Slowest relaxation of exchange of quanta between equally spaced levels

N particles react by
A + C ⇌ 2B, k = 9 forward, 2 back
A + D ⇌ B + C, k = 3 forward, 1 back
A + E ⇌ B + D, k = 6 forward, 1 back
A + E ⇌ 2C, k = 4 forward, 1 back
B + D ⇌ 2C, k = 2 forward, 3 back
B + E ⇌ C + D, k = 4 forward, 3 back
C + E ⇌ 2D, k = 2 forward, 1 back
at rates k·nn′/N, or k·n(n − 1)/N for like reactants. Bound the master equation's least nonzero decay rate Δ, over all compositions, as N → ∞.

All bounds are rounded outwards (lower ones down, upper ones up). The percentage width comes from the printed bounds.

Write dp/dt = −Hp/N. Detailed balance holds at A:B:C:D:E = 1:3:2:2:1, so H is similar to a sum of positive terms hᵢⱼ, one for each pair of particles. It conserves n(B) + 2n(C) + 3n(D) + 4n(E). Two particles: H = [[9,−4], [−9,4]] on AC,BB; H = [[3,−1], [−3,1]] on AD,BC; H = [[10,−1,−2], [−6,3,−6], [−4,−2,8]] on AE,BD,CC; H = [[4,−3], [−4,3]] on BE,CD; H = [[2,−2], [−2,2]] on CE,DD; and H = 0 on any other pair. So a pair term has norm 13.

Upper bounds. The fractions obey a′ = −9ac − 3ad − 10ae + 2b² + bc + bd + c², b′ = 18ac + 3ad + 6ae − 4b² − bc − 3bd − 4be + 3c² + 3cd, c′ = −9ac + 3ad + 8ae + 2b² − bc + 4bd + 4be − 8c² − 3cd − 2ce + d², d′ = −3ad + 6ae + bc − 3bd + 4be + 3c² − 3cd + 4ce − 2d², e′ = −10ae + bd − 4be + c² + 3cd − 2ce + d². Near an equilibrium, linear observables are eigenfunctions up to an error of order 1/√N, so each nonzero eigenvalue x of the linearized dynamics is at least Δ. Among the species present, its matrix is minus the Jacobian. For absent species it is instead minus the rate matrix of one such particle in that background, which counts as lost when a reaction leaves two of them. A search for equilibria with low x gave these examples. By composition A:B:C:D:E,
1:0:0:0:0 has [[0,0,0,0,0], [0,0,0,0,0], [0,0,9,0,0], [0,0,0,3,0], [0,0,0,0,10]], x²(x − 3)(x − 9)(x − 10) = 0, so Δ ≤ 3.
0:0:0:0:1 has [[10,0,0,0,0], [0,4,0,0,0], [0,0,2,0,0], [0,0,0,0,0], [0,0,0,0,0]], x²(x − 2)(x − 4)(x − 10) = 0, so Δ ≤ 2.
1:18:72:432:1296 has [[14904,−576,−153,−15,10], [−10368,6696,−1728,−165,66], [−11016,−6912,5067,−723,64], [−6480,−3960,−4338,2001,−366], [12960,4752,1152,−1098,226]]/1819, so Δ ≤ 2.206.
1:3:2:2:1 has [[34,−16,2,0,10], [−48,36,−33,0,6], [4,−22,52,−13,−16], [0,0,−13,26,−26], [10,2,−8,−13,26]]/9, x²(243x³ − 4698x² + 28905x − 57304) = 0, so Δ ≤ 4.701.
1:6:8:16:16 has [[280,−48,−13,−3,10], [−288,168,−108,−9,18], [−104,−144,223,−35,−16], [−48,−24,−70,109,−62], [160,48,−32,−62,50]]/47, x²(103823x³ − 1833470x² + 10280075x − 17949750) = 0, so Δ ≤ 3.483.

Lower bounds. H² sums products of pair terms that coincide (≥ 0), share one particle (T) or are disjoint (R ≥ 0). If T + tR ≥ κH for n particles and some fixed t, averaging over the n-subsets of N particles gives T + tR(n − 3)/(N − 3) ≥ κH(N − 2)/(n − 2). For large N the left side is at most H², so Δ ≥ κ/(n − 2). For n = 3, κ is the least generalized eigenvalue away from the zero mode. On the classes of connected states on which H acts:
AAC,ABB: H = [[18,−4], [−18,4]], T = [[162,−36], [−162,36]], κ = 9
AAD,ABC,BBB: H = [[6,−1,0], [−6,10,−12], [0,−9,12]], T = [[18,−12,12], [−72,93,−108], [54,−81,96]], κ² − 11κ + 15 = 0, κ = (11 − √61)/2
AAE,ABD,ACC,BBC: H = [[20,−1,−2,0], [−12,6,−6,−2], [−8,−2,26,−4], [0,−3,−18,6]], T = [[200,−13,−56,10], [−156,27,−78,8], [−224,−26,458,−72], [180,12,−324,54]], 11κ³ − 310κ² + 2098κ − 1601 = 0, κ = 0.87198
ABE,ACD,BBD,BCC: H = [[14,−3,−2,−2], [−4,15,−4,−2], [−6,−9,10,−6], [−4,−3,−4,10]], T = [[86,−42,−10,0], [−56,129,−32,−10], [−30,−72,66,−36], [0,−15,−24,46]], 12κ³ − 232κ² + 1415κ − 2703 = 0, κ = 3.9092
ACE,ADD,BBE,BCD,CCC: H = [[21,−2,−4,−1,−6], [−2,8,0,−1,0], [−9,0,12,−3,0], [−6,−6,−8,7,−18], [−4,0,0,−2,24]], T = [[272,−44,−72,7,−162], [−44,42,16,−9,30], [−162,36,96,−27,108], [42,−54,−72,69,−360], [−108,20,32,−40,384]], 22κ⁴ − 845κ³ + 10757κ² − 53803κ + 90834 = 0, κ = 3.7830
ADE,BCE,BDD,CCD: H = [[13,−1,−2,−2], [−3,7,−2,−6], [−6,−2,8,−6], [−4,−4,−4,14]], T = [[66,−4,−14,−6], [−12,40,8,−66], [−42,8,42,−54], [−12,−44,−36,126]], 68κ³ − 1211κ² + 6475κ − 10476 = 0, κ = 3.1168
AEE,BDE,CCE,CDD: H = [[20,−1,−2,0], [−12,7,−6,−6], [−8,−2,12,−2], [0,−4,−4,8]], T = [[200,−14,−28,10], [−168,42,−12,−36], [−112,−4,80,−20], [80,−24,−40,46]], 17κ³ − 360κ² + 2334κ − 4764 = 0, κ = 4.5150
BEE,CDE,DDD: H = [[8,−3,0], [−8,5,−6], [0,−2,6]], T = [[32,−18,18], [−48,32,−42], [16,−14,24]], κ² − 8κ + 10 = 0, κ = 4 − √6
CEE,DDE: H = [[4,−2], [−4,2]], T = [[8,−4], [−8,4]], κ = 2
So Δ ≥ 0.871.
For n = 4, t = 1, κ is the least generalized eigenvalue away from the zero mode. On the worst classes of connected states on which H acts:
AAAE,AABD,AACC,ABBC,BBBB: H = [[30,−1,−2,0,0], [−18,9,−6,−2,0], [−12,−2,44,−4,0], [0,−6,−36,15,−24], [0,0,0,−9,24]], T + R = [[600,−26,−112,10,0], [−468,72,−156,−16,48], [−672,−52,1564,−180,96], [540,−48,−1620,420,−624], [0,54,324,−234,480]], 8κ⁴ − 637κ³ + 16608κ² − 159052κ + 354488 = 0, κ = 3.138
AABE,AACD,ABBD,ABCC,BBBC: H = [[24,−3,−2,−2,0], [−4,27,−4,−2,0], [−12,−18,13,−6,−3], [−8,−6,−4,28,−12], [0,0,−3,−18,15]], T + R = [[372,−84,−36,−56,30], [−112,546,−92,−70,36], [−216,−414,180,−78,0], [−224,−210,−52,726,−348], [180,162,0,−522,282]], κ = 4.033
BEEE,CDEE,DDDE: H = [[12,−3,0], [−12,7,−6], [0,−4,6]], T + R = [[96,−36,18], [−144,72,−54], [48,−36,36]], κ² − 14κ + 36 = 0, κ = 7 − √13
CEEE,DDEE: H = [[6,−2], [−6,2]], T + R = [[24,−8], [−24,8]], κ = 4
So Δ ≥ 1.56.

Lower bounds on Δ as n grows. Knabe's version uses only the n-particle gap ε and the pair term's norm, and the other columns are κ/(n − 2):
n | largest matrix | gap ε of H ≥ | Knabe (ε − 13)/(n − 2) | t = 0 | t = 1 | t = 100 | seconds
3 | 5 | 6 | none | 0.871 | 0.871 | 0.871 | 0.07
4 | 8 | 8 | none | 1.54 | 1.56 | 1.59 | 0.1
5 | 12 | 10 | none | 1.76 | 1.76 | 1.76 | 0.1
7 | 24 | 13.73 | 0.146 | 1.84 | 1.84 | 1.84 | 0.2
10 | 55 | 19.53 | 0.816 | 1.89 | 1.89 | 1.89 | 0.5
15 | 150 | 29.36 | 1.25 | 1.919 | 1.930 | 1.930 | 2

So 1.930 ≤ Δ ≤ 2, a width of 3.5% of the upper bound. A worst state (uncertified) at n = 15, t = 100 has mean composition ≈0:1:4:8:87%, against 0:0:0:0:100% for the best equilibrium above.